He⁺ beside a point charge of −3 at a separation of 4: from a local energy fitted at a few configurations to a proof

An electron moves around two fixed point charges on the z axis: A, of charge 2, at z = −2, and B, of charge −3, at z = 2. Its distances are a from A and b from B. E is the ground-state energy. In atomic units, without the constant Coulomb energy between A and B,
  H = −∇²/2 + V, with V = 3/b − 2/a.
A large variational calculation gives E ≈ −1.25493 (computed), and the continuum starts at 0. The task is to prove a lower bound without a basis set.

Use the prolate spheroidal coordinates λ = (a + b)/4 and μ = (a − b)/4, and let p = λ² − μ², so that λ ≥ 1, −1 ≤ μ ≤ 1 and V = λ/(2p) + 5μ/(2p). The lowest state is unique and has no nodes, so it is a function of λ and μ. With Δ = ∇²,
  |∇λ|² = (λ² − 1)/(4p), |∇μ|² = (1 − μ²)/(4p), ∇λ·∇μ = 0, Δλ = λ/(2p), Δμ = −μ/(2p).

The local energy of φ = exp(−S) is
  W = Hφ/φ = V + ΔS/2 − |∇S|²/2.
For any state ψ of this form, integration by parts gives ⟨ψ|H − W|ψ⟩ = ∫|∇ψ − ψ∇φ/φ|²/2 ≥ 0, so E ≥ inf W (Barta's inequality). Here S must be finite inside the region. It may have cusps, but no kink across a surface, which would add a delta function to W. It is easy to choose the coefficients that maximize the lowest W on a sample of configurations, but that proves nothing, since the optimum tends to push W down wherever it is not sampled. So minimize W numerically to find a counterexample, a simple configuration where W is lower, add it to the sample, and optimize again. The coefficients are rounded one at a time, optimizing the rest again. Rounding can lower W a little. The final bound is a round number just below inf W, and its gap to E comes from the printed numbers. Where W can diverge, the constraint is that its leading coefficient is not negative. Limits are for ε → 0⁺.

Take S = αλ + βμ + γ ln(3 + λ) + δ ln(0.2 + μ²), for which
  W = (α + 2)λ/(4p) + (10 − β)μ/(4p) + δ(1 − μ²)/(4p(0.2 + μ²)) − δμ²/(2p(0.2 + μ²)) − δμ²(1 − μ²)/(2p(0.2 + μ²)²) + γλ/(4p(3 + λ)) − γ(λ² − 1)/(8p(3 + λ)²) − (α + γ/(3 + λ))²(λ² − 1)/(8p) − (1 − μ²)(β + 2δμ/(0.2 + μ²))²/(8p).
The last two terms of S were picked by scanning about 30 simple ones, with constants sized from the variational wave function. That scan already optimized S over all configurations, and proved E ≥ −1.2579 with
  S = 2.609λ + 3.5216μ + 5.2 ln(3 + λ) − 0.342 ln(0.2 + μ²).
Here the coefficients are found again from a sample, and the known optimum's gap to E sets how finely to round, and when to stop.

Begin with a sample of typical configurations, drawn at random from the variational wave function and moved to the nearest points of a coarse grid:
  λ = 1.04, μ = −1 (on the axis, 0.080 from A): W ≈ −24.2647 + 3.18627α + 3.06373β + 0.781023γ − 5.10621δ − (0.353553α + 0.0875132γ)²
  λ = 1.2, μ = −1 (on the axis, 0.40 from A): W = −α²/8 − 5αγ/84 − 25γ²/3528 + 15α/22 + 25β/44 + 6025γ/38808 − 125δ/132 − 95/22
  λ = 1.4, μ = −1 (on the axis, 0.80 from A): W = −α²/8 − 5αγ/88 − 25γ²/3872 + 35α/96 + 25β/96 + 1775γ/23232 − 125δ/288 − 15/8
  λ = 1.2, μ = −0.5 (1.4 from A): W ≈ −0.54622 + 0.2521α + 0.10504β + 0.057404γ − 0.27233δ − (0.21498α + 0.051187γ)² − (0.28068β − 0.62373δ)²
  λ = 1.1, μ = −1 (on the axis, 0.20 from A): W = −α²/8 − 5αγ/82 − 25γ²/3362 + 55α/42 + 25β/21 + 22025γ/70602 − 125δ/63 − 65/7
  λ = 1, μ = −0.5 (between A and B, 1.0 from A): W = −β²/8 + 5βδ/9 − 50δ²/81 + α/3 + β/6 + γ/12 − 35δ/81 − 1
The last was added because the fit to the others gave huge coefficients.

Round 1. The best coefficients for the sample are about δ = 8, γ = −9.7, β = 18.882 and α = 5.3893, and the lowest W in it is then −0.4741. That is above the computed E, so W must be lower somewhere else.
A counterexample is λ = 1, μ = 1 − ε (at B), where
  εW → α/8 − β/8 + γ/32 − 5δ/24 + 3/2.
With these coefficients that is −2.2, so W → −∞. Add it to the sample.

Round 2. The best coefficients for the sample are about δ = 3.1435, γ = 5.5, β = 9.9994 and α = 1.8638, and the lowest W in it is then −0.7476. That is above the computed E, so W must be lower somewhere else.
A counterexample is λ = 1, μ = ε − 1 (at A), where
  εW → α/8 + β/8 + γ/32 − 5δ/24 − 1.
With these coefficients that is −0.00012, so W → −∞. Add it to the sample.

Round 3. The best coefficients for the sample are about δ = 3.1435, γ = 5.53, β = 9.9998 and α = 1.8569, and the lowest W in it is then −0.7477. That is above the computed E, so W must be lower somewhere else.
A counterexample is λ = 1, μ = 0.5 (between A and B, 1.0 from B), where
  W = −β²/8 − 5βδ/9 − 50δ²/81 + α/3 − β/6 + γ/12 − 35δ/81 + 7/3.
With these coefficients that is −35.7. Add it to the sample.

Round 4. The best coefficients for the sample are about δ = 0.3277, γ = 5.25, β = 4.7788 and α = 2.455, and the lowest W in it is then −1.1402. That is above the computed E, so W must be lower somewhere else.
A counterexample is λ = 1, μ = 0.3 (between A and B, 1.4 from B), where
  W ≈ 1.3736 + 0.27473α − 0.082418β + 0.068681γ + 0.15647δ − (0.35355β + 0.73149δ)².
With these coefficients that is −1.656. Add it to the sample.

Round 5. The best coefficients for the sample are about δ = 0.2324, γ = 5.24, β = 4.6003 and α = 2.4771, and the lowest W in it is then −1.1562. That is above the computed E, so W must be lower somewhere else.
A counterexample is λ = 1, μ = −0.996 (between A and B, 0.0080 from A), where
  W ≈ −249.2485 + 31.31263α + 31.18737β + 7.828156γ − 52.25715δ − (0.3535534β − 0.5908296δ)².
With these coefficients that is −1.555. Add it to the sample.

Round 6. The best coefficients for the sample are about δ = 0.2329, γ = 5.62, β = 4.6036 and α = 2.3924, and the lowest W in it is then −1.1589. That is above the computed E, so W must be lower somewhere else.
A counterexample is λ = 1, μ = −0.95 (between A and B, 0.10 from A), where
  W ≈ −19.23 + 2.564α + 2.436β + 0.641γ − 4.342δ − (0.3536β − 0.6093δ)².
With these coefficients that is −1.499. Add it to the sample.

Round 7. The best coefficients for the sample are about δ = 0.2377, γ = 9.55, β = 4.6376 and α = 1.5176, and the lowest W in it is then −1.1878. That is above the computed E, so W must be lower somewhere else.
A counterexample is λ = 1, μ = −0.8 (between A and B, 0.40 from A), where
  W = −β²/8 + 10βδ/21 − 200δ²/441 + 25α/36 + 5β/9 + 25γ/144 − 6425δ/5292 − 25/6.
With these coefficients that is −1.356. Add it to the sample.

Round 8. The best coefficients for the sample are about δ = 0.246, γ = 16.6, β = 4.6998 and α = −0.0462, and the lowest W in it is then −1.2424. That is above the computed E, so W must be lower somewhere else.
A counterexample is λ = 1.2, μ = −0.8 (0.80 from A), where
  W ≈ −1.75 + 0.375α + 0.25β + 0.08539γ − 0.5463δ − (0.2622α + 0.06243γ)² − (0.2372β − 0.4518δ)².
With these coefficients that is −1.365. Add it to the sample.

Round 9. The best coefficients for the sample are about δ = −0.349, γ = 5.18, β = 3.51 and α = 2.6136, and the lowest W in it is then −1.2572.
A counterexample is λ = 1, μ = −0.6 (between A and B, 0.80 from A), where
  W = −β²/8 + 15βδ/28 − 225δ²/392 + 25α/64 + 15β/64 + 25γ/256 − 1975δ/3136 − 25/16.
With these coefficients that is −1.2594. Add it to the sample.

Round 10. The best coefficients for the sample are about δ = −0.342, γ = 5.2, β = 3.5214 and α = 2.609, and the lowest W in it is then −1.2574.
A counterexample is λ = 1.3, μ = −1 (on the axis, 0.60 from A), where
  W ≈ −2.6812 + 0.47101α + 0.36232β + 0.10278γ − 0.60386δ − (0.35355α + 0.082222γ)².
With these coefficients that is −1.2579. Add it to the sample.

Round 11. The best coefficients for the sample are about δ = −0.342, γ = 5.27, β = 3.5217 and α = 2.5912, and the lowest W in it is then −1.2575.
A counterexample is λ = 1, μ = −0.66 (between A and B, 0.68 from A), where
  W ≈ −2.037562 + 0.4429483α + 0.2923459β + 0.1107371γ − 0.752934δ − (0.3535534β − 0.7342518δ)².
With these coefficients that is −1.25784. Add it to the sample.

Round 12. The best coefficients for the sample are about δ = −0.34, γ = 5.24, β = 3.5252 and α = 2.5988, and the lowest W in it is then −1.2576.
No configuration is much lower now. With S = 2.5988λ + 3.5252μ + 5.24 ln(3 + λ) − 0.34 ln(0.2 + μ²), the inequality W ≥ −1.2579, with its denominators cleared, was verified rigorously for all configurations by Bernstein subdivision. That proves E ≥ −1.2579, which leaves a gap of 0.0030 to the computed E. This bound is the same as the one that the scan had already proved. Without rounding, the lowest W in the sample could reach −1.2575 (computed). So no coefficients can give more than about that, and the rest of the gap needs more terms.